A particle in a polyomino of 13 squares

· A B C ·
· · D E ·
F G H I J
K L · M ·

A to M are unit squares. Bound the lowest eigenvalue λ of the continuum −∇² in the lettered region, with ψ = 0 on its walls. Then bound the probabilities of some well-occupied squares.

Bounds, including those on probabilities, are rounded outwards (lower ones down, upper ones up). Gaps and the probabilities' ranges come from the printed bounds.

Enlarging the region lowers λ, so the enclosing 5×4 box gives λ ≥ π²(1/25 + 1/16) ≥ 1.011. Rounding it into a disc of the same area 13 also lowers it (Faber–Krahn), so λ ≥ 2.4048²π/13 ≥ 1.397. Along a wall-to-wall chord of length ℓ, the kinetic energy is at least π²/ℓ² per unit probability. Summed over the axis-parallel chords through a point, 1/ℓ² is 1/25 + 1/16 = 41/400 in I; 1/25 + 1/9 = 34/225 in H; 1/16 + 1/9 = 25/144 in C; 1/9 + 1/9 = 2/9 in B; 1/25 + 1/4 = 29/100 in F and G; 1/16 + 1/4 = 5/16 in E; and no less in A, D, J, K, L and M. So λ ≥ 41π²/400 ≥ 1.011.

The inscribed 2×3 rectangle BCDEHI gives λ ≤ 13π²/36 ≤ 3.565. A better trial state mixes the normalized ground states of four rectangles, each extended by zero: u₁ on BCDEHI (2×3, level 3.565), u₂ on FGHIJ (5×1, level 10.27), u₃ on CEIM (1×4, level 10.49) and u₄ on ABC (3×1, level 10.97). Where they overlap, (∫uᵢuⱼ, ∫∇uᵢ·∇uⱼ) is (0.264, 0.394) for u₁u₂; (0.534, 1.65) for u₁u₃; (0.290, 0.637) for u₁u₄; (0.264, 0.268) for u₂u₃; (0.0859, 0.148) for u₃u₄. These are rounded to the safe side, and ψ = 20u₁ + 2u₂ + u₃ + u₄ has ∫ψ² ≥ 461.3078 and ∫|∇ψ|² ≤ 1612.908, so λ ≤ 3.497.

Hersch's method gives each shared edge its own number p, and adds p∫ψ² over that edge to the energy on one side and −p∫ψ² on the other, which changes nothing in total. Each square then separates into intervals with these Robin coefficients at their ends (∞ at walls), and λ is at least the lowest square's level. The table gives each interval's two coefficients and its ground state, with rounded constants and coordinates measured within the square, and adds up the exact levels, each rounded down.

square | x ends: ground state | y ends: ground state | level ≥
A | (∞, −2.6): sinh(2.57x) | (∞, ∞): sin(πy) | −6.604 + 9.869 = 3.265
B | (2.6, 0.1): sin(1.22x + 0.44) | (−0.4, ∞): sin(1.26(1−y)) | 1.477 + 1.598 = 3.075
C | (−0.1, ∞): sin(1.50(1−x)) | (−0.7, ∞): sin(0.921(1−y)) | 2.263 + 0.847 = 3.110
D | (∞, 0.1): sin(1.63x) | (−0.1, 0.4): cos(0.486y + 0.20) | 2.663 + 0.236 = 2.899
E | (−0.1, ∞): sin(1.50(1−x)) | (0.1, 0.7): cos(0.825y − 0.12) | 2.263 + 0.679 = 2.942
F | (∞, −0.7): sin(0.921x) | (−0.2, ∞): sin(1.43(1−y)) | 0.847 + 2.050 = 2.897
G | (0.7, −1.2): cosh(1.26x + 0.63) | (1.3, ∞): sin(2.12(1−y)) | −1.580 + 4.497 = 2.917
H | (1.2, −0.3): sin(0.642x + 0.49) | (∞, 0.1): sin(1.63y) | 0.412 + 2.663 = 3.075
I | (0.3, 2.6): sin(1.32(1−x) + 0.47) | (2.6, −0.1): sin(1.08y + 0.39) | 1.750 + 1.174 = 2.924
J | (−2.6, ∞): sinh(2.57(1−x)) | (∞, ∞): sin(πy) | −6.604 + 9.869 = 3.265
K | (∞, −0.9): sin(0.542x) | (∞, 0.2): sin(1.69y) | 0.294 + 2.851 = 3.145
L | (0.9, ∞): sin(1.99(1−x)) | (∞, −1.3): sinh(0.978y) | 3.978 − 0.956 = 3.022
M | (∞, ∞): sin(πx) | (∞, −2.6): sinh(2.57y) | 9.869 − 6.604 = 3.265

Hence λ ≥ 2.897, set by F. Subdividing tightens this. Each row below uses the optimal p on its grid for the lower bound, and Rayleigh–Ritz with piecewise biquadratic functions for the upper one. Graded parts grow as 1:3:5:… from both ends.

parts per side | numbers p | functions | lower | upper | gap/upper | time
1 | 15 | 31 | 2.976 | 3.283 | 9.4% | 7 ms
2 equal | 82 | 165 | 3.078 | 3.243 | 5.1% | 20 ms
4 equal | 372 | 745 | 3.152 | 3.229 | 2.4% | 40 ms
8 equal | 1576 | 3153 | 3.189 | 3.223 | 1.1% | 0.1 s
8 graded | 1576 | 3153 | 3.204 | 3.221 | 0.53% | 0.1 s
16 graded | 6480 | 12961 | 3.2149 | 3.2196 | 0.15% | 0.8 s

The certificate's 2.897 closes 82% of the gap between Faber–Krahn's 1.397 and the upper bound 3.2196.

Add a potential ±v where the ground state has probability P. As a trial state it gives λ(±v) ≤ λ ± vP, so with λ ≤ 3.2196, Hersch's lower bounds on λ(+v) and λ(−v) confine P.

place | v | λ(+v) ≥ | λ(−v) ≥ | proved range of P | best trial state
D | 0.5 | 3.3410 | 3.0738 | 24.2% to 29.2% | 26.8%
E | 0.5 | 3.3393 | 3.0757 | 23.9% to 28.8% | 26.4%
I | 0.5 | 3.2861 | 3.1258 | 13.3% to 18.8% | 15.9%
H | 0.5 | 3.2730 | 3.1433 | 10.6% to 15.3% | 12.9%